An electron in a fourfold-symmetric island with 13 facets

In nm, the crystal is cut out by z ≥ 0, x + z ≤ 4, x + y + z ≤ 5 and x + 2z ≤ 7, with their images under x → −x, y → −y and x ↔ y. Bound the lowest eigenvalue λ of the continuum −∇² with hard walls, and the confinement energy 38.1λ/m meV for an effective mass of m = 0.2 electron masses.

Bounds are rounded outwards (lower ones down, upper ones up). Gaps, percentages and energies in meV come from the printed bounds.

facet | copies | corners | area | distance from (0, 0, 3/2) | copies×area/distance
z = 0 | 1 | (−4, −1, 0), (−1, −4, 0), (1, −4, 0), (4, −1, 0), (4, 1, 0), (1, 4, 0), (−1, 4, 0), (−4, 1, 0) | 46 | 3/2 | 92/3
x + z = 4 | 4 | (4, −1, 0), (4, 1, 0), (1, 1, 3), (1, −1, 3) | 6√2 | 5√2/4 | 96/5
x + y + z = 5 | 4 | (4, 1, 0), (1, 4, 0), (1, 1, 3) | 9√3/2 | 7√3/6 | 108/7
x + 2z = 7 | 4 | (1, −1, 3), (1, 1, 3), (0, 0, 7/2) | √5/2 | 4√5/5 | 5/2

The volume is 23 + 20 + 21 + 8/3 = 200/3, and a ball of that volume has a lower level (Faber–Krahn), so λ ≥ 1.559. A trial state that is constant on scaled copies of the surface gives λ ≤ π²Σ(area/distance)/(3×volume) ≈ π²×67.795/(3×66.667), at most 3.346.

The section at height z has the area S = 46 − 20z + 2z² for 0 ≤ z ≤ 3 and 196 − 112z + 16z² for 3 ≤ z ≤ 7/2. By Faber–Krahn in the plane it costs at least V = (2.4048255…)²π/S, so the lowest level of −f″ + Vf is a lower bound. With each slab's least V, integrate −f″ + Vf = 1.88f downwards from f(7/2) = 0:

down to z | largest S | V ≥ | −f′/f
3.4 | 0.1600 | 113 | 13.5
3.2 | 1.440 | 12.6 | 4.56
3 | 4.000 | 4.54 | 2.70
2.8 | 5.680 | 3.19 | 1.93
2.6 | 7.520 | 2.41 | 1.47
2.4 | 9.520 | 1.90 | 1.14
2.2 | 11.68 | 1.55 | 0.874
2 | 14.00 | 1.29 | 0.642
1.8 | 16.48 | 1.10 | 0.429
1.6 | 19.12 | 0.950 | 0.221
1.4 | 21.92 | 0.828 | 0.0073
1.2 | 24.88 | 0.730 | −0.226
1 | 28.00 | 0.648 | −0.499
0.8 | 31.28 | 0.580 | −0.850
0.6 | 34.72 | 0.523 | −1.36
0.4 | 38.32 | 0.474 | −2.28
0.2 | 42.08 | 0.431 | −4.83
0 | 46.00 | 0.394 | −354

With no node, λ ≥ 1.88. Among states even under x → −x and y → −y, Liu's Crouzeix–Raviart bound (9760 faces) puts the first two levels above 2.00 and 4.05. Given the second, Lehmann–Goerisch turns each Ritz upper bound into a lower one, here with polynomials on 62 tetrahedra:

degree | functions | lower | upper | gap/upper | time
2 | 67 | 2.09 | 2.34 | 11% | 10 ms
3 | 242 | 2.213 | 2.225 | 0.54% | 30 ms
4 | 594 | 2.2190 | 2.2203 | 0.059% | 60 ms
6 | 2077 | 2.21970 | 2.21991 | 0.0095% | 0.4 s

With 2.21970 ≤ λ ≤ 2.21991, the energy is 422.852 to 422.893 meV, of which Faber–Krahn proves 70% and the slices 85%. The lowest level that is odd under x → −x lies in [3.7490, 3.7542], by the same method, so it is 291.2 to 292.4 meV higher.